9 repelling beads joined by 12 springs into two beads bridged by strands of 1, 2, 3, 3 and 3 springs

Classical beads a to i move in three dimensions. Each of the springs ab, ae, bc, bd, bg, bi, cd, ce, cf, ch, fg, hi has the energy r²/2, and each of the 36 pairs of beads adds 1/r, r being their distance. Springs can cross. Enclose the lowest energy E₀.

Bounds are rounded outwards (lower ones down, upper ones up), the best c down, and energies in other dimensions up. Unless stated otherwise, gaps come from the printed bounds, and shares of the gap are rounded so that they add up.

For any w > 0, 1/r ≥ m(w) − wr²/2 with m = (3/2)w^(1/3), and equality at w = 1/r³. Giving each pair a weight w leaves Σ m(w) plus a quadratic form in the positions, with the matrix Ω = L − L(w), where L is the springs' graph Laplacian and L(w) that of the weights. So Ω ⪰ 0 proves E₀ ≥ Σ m(w).

Equal weights. The degrees are 2, 5, 5, 2, 2, 2, 2, 2, 2, and det(λ − L) = λ(λ − 1)²(λ − 3)²(λ² − 7λ + 9)(λ² − 9λ + 15). Its lowest nonzero root, 1, must cover the eigenvalue 9w of L(w), so w = 0.1111 (rounded down) and E₀ ≥ 25.95.

Paths. There are 12, 18, 6 pairs at graph distances D = 1, 2, 3. Try w = c/D³. By Cauchy–Schwarz a pair's r² is at most D times the sum of r² along a shortest path, so it loads each spring there by c/D², shared equally among such paths. The loads, divided by c, are
ab bg bi ce cf ch: 1 + 4/4 + 2/9 = 2.2222
bc: 1 + 3/4 + 2/9 = 1.9722
bd cd: 1 + 3/4 = 1.75
ae fg hi: 1 + 1/4 + (4/3)/9 = 1.3981
Loads up to 1 keep Ω ⪰ 0, so c ≈ 0.4500. The unrounded c gives m ≈ 1.1495, 0.5747, 0.3832 and E₀ ≥ 26.43. Testing Ω directly allows c = 0.576, for 28.70.

Free weights. E is convex in the Gram matrix of the beads, so its minimum in 8 dimensions is easy to find, and its unrounded distances give the best w, here rounded down.
pairs | D | r | w | m | r in 3D
ab bg bi ce cf ch | 1 | 1.427 | 0.344 | 1.0510 | 1.42–1.44
ae fg hi | 1 | 1.139 | 0.676 | 1.3165 | 1.14–1.15
bc | 1 | 1.122 | 0.707 | 1.3363 | 1.13
bd cd | 1 | 1.219 | 0.552 | 1.2305 | 1.21
ac be bf bh cg ci | 2 | 1.820 | 0.165 | 0.8227 | 1.82–1.84
ad de df dg dh di | 2 | 2.060 | 0.114 | 0.7273 | 1.75–2.55
ag ai ef eh fh gi | 2 | 2.404 | 0.0719 | 0.6237 | 2.18–2.85
af ah eg ei fi gh | 3 | 2.660 | 0.0531 | 0.5638 | 2.46–3.07
Ω has the diagonal 0.451, 2.214, 2.214, 0.212, 0.451, 0.451, 0.451, 0.451, 0.451, and exact elimination finds only the positive pivots 0.451, 1.26, 2.15, 0.003, 0.003, 0.192, 0.002, 0.009. So E₀ ≥ 30.47. Weights of 14 digits (<0.01 s) give 30.49, and with the best of 150 descents in 3D,
30.49 ≤ E₀ ≤ 30.75.

Relative to the upper bound, the gap is 16% with equal weights, 14% with paths, 6.7% with the best c and 0.85% with free weights. The relaxed optimum spans 4 dimensions (numerically), with Σx² = 5.78, 5.78, 2.58, 1.73 along its principal axes. The trial has Σx² = 8.11, 5.30, 2.61. Of the gap, from unrounded values, under 0.1% is the quadratic form Ω, and the tangents lose over 99.9%, led by the rows of ad (58.9%), ag (25.1%) and af (15.5%). The best energies found in 1D (39.11) and in 2D (31.94) obey the same bound.